Contact forces on a line: energy bounds for AAABBB with masses 2 : 3

Particles on a continuous line, at zero total momentum, have H = Σpᵢ²/2mᵢ − Σgᵢⱼ δ(xᵢ − xⱼ), with ħ = 1, masses m_A = 2 and m_B = 3, and couplings g_AA = 0, g_AB = 4 and g_BB = −1. Like particles are bosons. Bound the bottom E of the spectrum of AAABBB, and test its stability.

Bounds given as decimals are rounded outwards (lower ones down, upper ones up), and decimal values of ε down. Percentages come from the printed numbers.

Pairs. If the kinetic energy is shared out as Σaᵢⱼpᵢⱼ², with pᵢⱼ conjugate to xᵢ − xⱼ, each attractive pair contributes at least −g²/4a. With μ the reduced mass, the naive a = 1/(10μ) drops the pairs' overall motion, and Hall and Post's a = (mᵢ + mⱼ)/(2μΣm) does not. Their optimized version also mixes spectators' momenta into each pᵢⱼ (particles are numbered alphabetically). Percentages are gaps to the best upper bound, relative to its size.
The attractive pairs AB get a = 1/12 and E ≥ 9 × (−48) = −432 (276%), or a = 5/36 and E ≥ 9 × (−144/5) = −1296/5 (126%). With p₁₄ = (p₁ − p₄)/2 − (43/394)(p₂ + p₃) − (1/394)(p₅ + p₆), the shares can be a = 0.2243, rounded down, and E ≥ −160.5 (40%).

Orderings. Cut space into the orderings of the particles, and split each contact's g into shares y and y′ for the two orderings that meet there. In one ordering, give the particles numbers u that step up by y from left to right. Completing the squares |∂ᵢΨ + 2mᵢuᵢΨ|², with Σmu shifted to 0, absorbs those shares and leaves the energy ε = −2[Σmu² − (Σmu)²/Σm], so E ≥ min ε. One choice is y = g/2. Another is Barta's, 2mᵢuᵢ = −∂ᵢ ln ψ for ψ = exp(−Σκᵢⱼ|xᵢ − xⱼ|) with κ = μg, and then ε is ψ's local energy. Mirror images are counted together.
Here κ = 0 (AA), 24/5 (AB) and −3/2 (BB).
ordering | ε for y = g/2 | 2mu from ψ | its ε
AAABBB | −96/5 | −72/5, −72/5, −72/5, 87/5, 72/5, 57/5 | −1311/5
AABABB | −2578/15 | −72/5, −72/5, 39/5, −24/5, 72/5, 57/5 | −879/5
AABBAB | −1708/15 | −72/5, −72/5, 39/5, 24/5, 24/5, 57/5 | −3627/25
AABBBA | −144/5 | −72/5, −72/5, 39/5, 24/5, 9/5, 72/5 | −4251/25
ABAABB | −1858/15 | −72/5, −9/5, −24/5, −24/5, 72/5, 57/5 | −3003/25
ABABAB | −1744/5 | −72/5, −9/5, −24/5, 24/5, 24/5, 57/5 | −447/5
ABABBA | −2593/15 | −72/5, −9/5, −24/5, 24/5, 9/5, 72/5 | −2859/25
ABBAAB | −1393/15 | −72/5, −9/5, −24/5, 24/5, 24/5, 57/5 | −447/5
BAAABB | −294/5 | −57/5, −24/5, −24/5, −24/5, 72/5, 57/5 | −2379/25
BAABAB | −3568/15 | −57/5, −24/5, −24/5, 24/5, 24/5, 57/5 | −1611/25
Halving is limited by ABABAB, where u = (0, 2, 4, 6, 8, 10) and E ≥ −2[580 − 78²/15] = −1744/5 (204%). Barta's choice is limited by AAABBB, and gives E ≥ −1311/5 (128%).

Best shares. Maximizing min ε, with y + y′ ≥ g at each contact, is a convex problem, whose solution is rounded here. The last column compares its multipliers with the orderings' probabilities in the best one-term trial state, each rounded so that they add up to 1.
ordering | y | ε | probability
AAABBB | 0, 0, 4.5, −0.5, −0.5 | −118.2 | 0.070 / 0.043
AABABB | 0, 3.17, −0.5, 2.52, −0.5 | −118.5 | 0.089 / 0.069
AABBAB | 0, 3.62, −0.5, 1.48, 0.78 | −118.6 | 0.104 / 0.094
AABBBA | 0, 3.94, −0.5, −0.5, 3.22 | −118.1 | 0.112 / 0.094
ABAABB | 2.03, 0.83, 0, 2.98, −0.5 | −118.2 | 0.097 / 0.094
ABABAB | 2.32, 0.38, 1.47, 1.02, 1.03 | −118.2 | 0.115 / 0.128
ABABBA | 2.55, 0.06, 2, −0.5, 2.97 | −118.5 | 0.128 / 0.128
ABBAAB | 2.71, −0.5, 2.53, 0, 1.45 | −118.5 | 0.112 / 0.128
BAAABB | 1.97, 0, 0, 3.36, −0.5 | −118.5 | 0.078 / 0.094
BAABAB | 1.68, 0, 2, 0.64, 1.29 | −118.2 | 0.095 / 0.128
So E ≥ −118.6, and with six decimals in y, E ≥ −118.4 (3.0%, 0.09 s).

Upper bounds. The state exp(−Σ c × gap between neighbours) is continuous if each rate c depends only on the two groups that the gap separates, and an ordering then has weight Π1/c, as does its mirror image.
Barta's ψ has c = 72/5 (A|AABBB), 57/5 (B|AAABB), 144/5 (AA|ABBB), 81/5 (AB|AABB), 129/5 (BB|AAAB), 216/5 (AAA|BBB) and 21 (AAB|ABB), and the weighted mean of its ε gives E ≤ −109.3. Rates (14, 14, 26, 19, 26, 37, 23) give −114.0, and a sum of six such terms gives −114.9 (10 s).

Result. The same method bounds the fragments, whose energies are the break-up thresholds. For the whole cluster, −118.4 ≤ E ≤ −114.9. The thresholds obey E(AAABB) ≥ −73.0, E(AABBB) ≥ −68.9, E(AABB) + E(AB) ≥ −54.0 and E(ABB) + E(AAB) ≥ −39.3, and the rest are no lower than the last, so AAABBB is stable by at least 41.